Weighted clusters for the spin-1/2 Heisenberg model on the bilayer breathing kagome lattice, J = (1, −1, 0.3)

Spins 1/2 sit on the infinite bilayer breathing kagome lattice. Its 2D cell has six sites (A1 to A6), and A2(1,−1) is A2 shifted by (1,−1) cells. Each cell's 15 bonds form three symmetry classes:
class 1, J₁ = 1: A1–A2, A1–A3, A2–A3, A4–A5, A4–A6, A5–A6 (in a layer, making triangles)
class 2, J₂ = −1: A1–A2(1,−1), A1–A3(0,−1), A2–A3(−1,0), A4–A5(0,−1), A4–A6(1,−1), A5–A6(1,0) (in a layer, making triangles)
class 3, J₃ = 0.3: A1–A4, A2–A6, A3–A5 (rungs, making dimers)
H = Σ J Sᵢ·Sⱼ counts each bond once, with ħ = 1. Bound the ground-state energy per site, e.

Bounds are rounded outwards (lower ones down, upper ones up). Unless stated otherwise, gaps and percentages come from the printed numbers.

Let c₁, c₂, c₃ be the means of ⟨S·S⟩ over each class. Then e = c₁ − c₂ + 0.15 c₃. Adding angular momenta shows −c₂ ≥ −1/4 on a bond, 2c₁ + c₃ ≥ −5/4 on a three-arm star (A1, A2, A3, A4) and 3c₁ ≥ −3/4 on a triangle (A1, A2, A3). Multiplying by 1, 0.15 and 7/30 and summing gives e ≥ −0.6125.

Any state bounds e from above. These repeat a unit along the given cell vectors, perhaps with commuting or disjoint gates on top, so that interval arithmetic can evaluate them on the infinite lattice.
optimized unit | repeated by | e ≤
18 unentangled spins | (1,1) (1,−2) | −0.4125 + 10⁻⁶
18 spins with 45 commuting gates exp(−iθSᶻSᶻ), one a bond, in local axes | (1,1) (1,−2) | −0.4597
one 12-site and one 6-site cluster | (1,1) (1,−2) | −0.4623
one 12-site and one 6-site cluster joined by six 3-site gates | (1,1) (1,−2) | −0.4623

For Anderson's cluster bound, spread one cell's total couplings, 6 for c₁, −6 for c₂ and 0.9 for c₃, over the matching terms in a cluster, to make an operator W. Averaged over its symmetry copies, ⟨W⟩ = 6e in the ground state, so e ≥ λ/6 for its lowest eigenvalue λ. The weights can be tuned, and other terms added with weights that cancel over equivalent places, since neither changes that average. These are five of 38 clusters tried with tuned weights, each the best trade-off of bound and simplicity in its size range, except III, picked as a weaker contrast:
I, A1 with its five neighbours and two further sites: A1, A4, A2, A3, A3(0,−1), A2(1,−1), A5, A6
II, a class-1 triangle with seven of its nine neighbours: A1, A2, A3, A6, A4, A5, A1(0,1), A3(0,−1), A2(1,0), A2(1,−1)
III, a square with six of its ten neighbours: A1, A4, A5(0,−1), A3(0,−1), A2(1,−1), A6(1,−1), A2, A6, A2(0,−1), A6(0,−1)
IV, A1 with its five neighbours and six further sites: A1, A4, A2, A3, A3(0,−1), A2(1,−1), A5(0,−1), A6(1,−1), A5, A6, A2(1,0), A3(−1,0)
V, a square with its ten neighbours: A1, A2, A6, A4, A3, A5, A3(−1,0), A3(0,−1), A5(−1,0), A5(0,−1), A1(−1,1), A2(1,−1), A4(−1,1), A6(1,−1)

The table has certified lower bounds on e, with the number of free weights in brackets. The gap is from a row's best bound to the best trial state's energy, relative to that energy's magnitude, 0.4623.
cluster | sites | bonds by class | equal weights | tuned weights | added pair terms | added four-site terms | gap | seconds
I | 8 | 6+3+3 | −0.5409 | −0.5261 (5) | −0.5253 (7) | −0.5133 (24) | 11% | 0.2
II | 10 | 6+6+3 | −0.5277 | −0.5141 (6) | −0.5135 (13) | −0.5128 (109) | 11% | 0.9
III | 10 | 4+6+5 | −0.8645 | −0.8392 (3) | −0.8392 (4) | −0.8392 (13) | 82% | 0.2
IV | 12 | 6+8+5 | −0.5272 | −0.5120 (9) | −0.5100 (22) | not run | 10% | 0.8
V | 14 | 6+12+7 | −0.5281 | −0.5103 (6) | −0.5058 (13) | not run | 9.4% | 2
On V, tuned weights close 27% of the gap from −0.5281 and added pair terms 6.8%. The 8 sites of I beat the 10 of III by 0.3259.

Number the sites of V from 1 to 14. Each row's terms share its weight evenly.
for | terms | equal weight | mean in a ground state of that W | tuned weight
c₁ | 1–2, 3–4 | 2 | −0.135 | 2.07
c₁ | 1–5, 2–5, 3–6, 4–6 | 4 | −0.291 | 3.93
c₂ | 1–8, 2–7, 3–9, 4–10 | −2 | 0.225 | −3.78
c₂ | 1–12, 2–11, 3–13, 4–14 | −2 | 0.225 | −3.76
c₂ | 7–11, 8–12, 9–13, 10–14 | −2 | 0.246 | 1.54
c₃ | 1–4, 2–3 | 9/35 | −0.300 | 0.7
c₃ | 5–6 | 9/70 | −0.250 | 0.2
c₃ | 7–9, 8–10 | 9/35 | −0.448 | 0
c₃ | 11–13, 12–14 | 9/35 | −0.448 | 0
Equal weights let c₁ be −0.291 on 1–5 but −0.135 on the equivalent 1–2. Tuning gives these two terms the weights 0.98 and 1.0, and both means become −0.226 in a mixture of the tuned W's lowest states. For total Sᶻ = 0, 1, 2, 3, 4, W's lowest levels are −3.0616, −3.0244, −2.9749, −2.8671, −2.7026, and no other sector goes below the least of them. With these rounded weights, interval Cholesky factorization proves W ≥ −3.0616, so e ≥ −0.5103.

That optimum still tells apart operators that the lattice makes equivalent. Added terms equalize the sets (a), (b) and (c) in turn, each the best of up to four tried, using four of the seven further free weights.
set | added terms | mean just before its turn | weight
(a) | S·S on 1–10, 2–9, 3–7, 4–8 | −0.284 | 0.18
(a) | S·S on 1–14, 2–13, 3–11, 4–12 | −0.284 | 0.18
(a) | S·S on 7–13, 8–14, 9–11, 10–12 | −0.376 | −0.36
(b) | S·S on 1–11, 2–12, 3–14, 4–13 | −0.209 | −0.15
(b) | S·S on 5–7, 5–8, 6–9, 6–10 | −0.138 | 0.15
(c) | S·S on 1–7, 2–8, 3–10, 4–9 | −0.168 | −0.15
(c) | S·S on 5–11, 5–12, 6–13, 6–14 | −0.149 | 0.15
The nine earlier weights are now 2.16, 3.84, −3.61, −3.61, 1.22, 0.91, 0.33, −0.17, −0.17. With this rounding, W ≥ −3.0359, so e ≥ −0.5060, a gain of 0.0043. With unrounded weights, the three steps bring 55%, 39% and 6% of the gain. The table's −0.5058 comes from a separate certificate, with all 13 free weights tuned to seven decimals.

The best lower bound is the table's entry for V with added pair terms, whose certificate isn't printed. So −0.5058 ≤ e ≤ −0.4623, which is 0.0498 to 0.0933 below the unentangled state's −0.4125. Diagonalizing 18 sites with periods (1,1) (1,−2) gives an uncertified −0.4982.
uncertified mean | optimum of cluster V | best trial state | difference × coefficient in e
c₁ | −0.2187 | −0.2019 | 0.0168
c₂ | 0.2380 | 0.2188 | 0.0192
c₃ | −0.3272 | −0.2779 | 0.0074
The last column adds up to 0.0434, which differs from cluster V's gap of 0.0435 owing to rounding.

Retuning cluster IV, without added terms, at other values of J₂ gives these bounds, beside its uncertified means:
J₂ | e ≥ | c₁ | c₂ | c₃
−1.75 | −0.6943 | −0.22 | 0.25 | −0.28
−1.5 | −0.6331 | −0.22 | 0.24 | −0.29
−1.25 | −0.5722 | −0.23 | 0.24 | −0.29
−0.75 | −0.4528 | −0.23 | 0.23 | −0.31
−0.5 | −0.3957 | −0.23 | 0.22 | −0.34
0 | −0.3175 | −0.25 | 0.00 | −0.48
Used as a trial state at another J₂, the original ground state has energy e + (c₂)(J₂ + 1), which can't be below that row's bound. Since e ≤ −0.4623, J₂ = 0 gives c₂ ≥ (−0.3175 + 0.4623)/1 ≥ 0.144.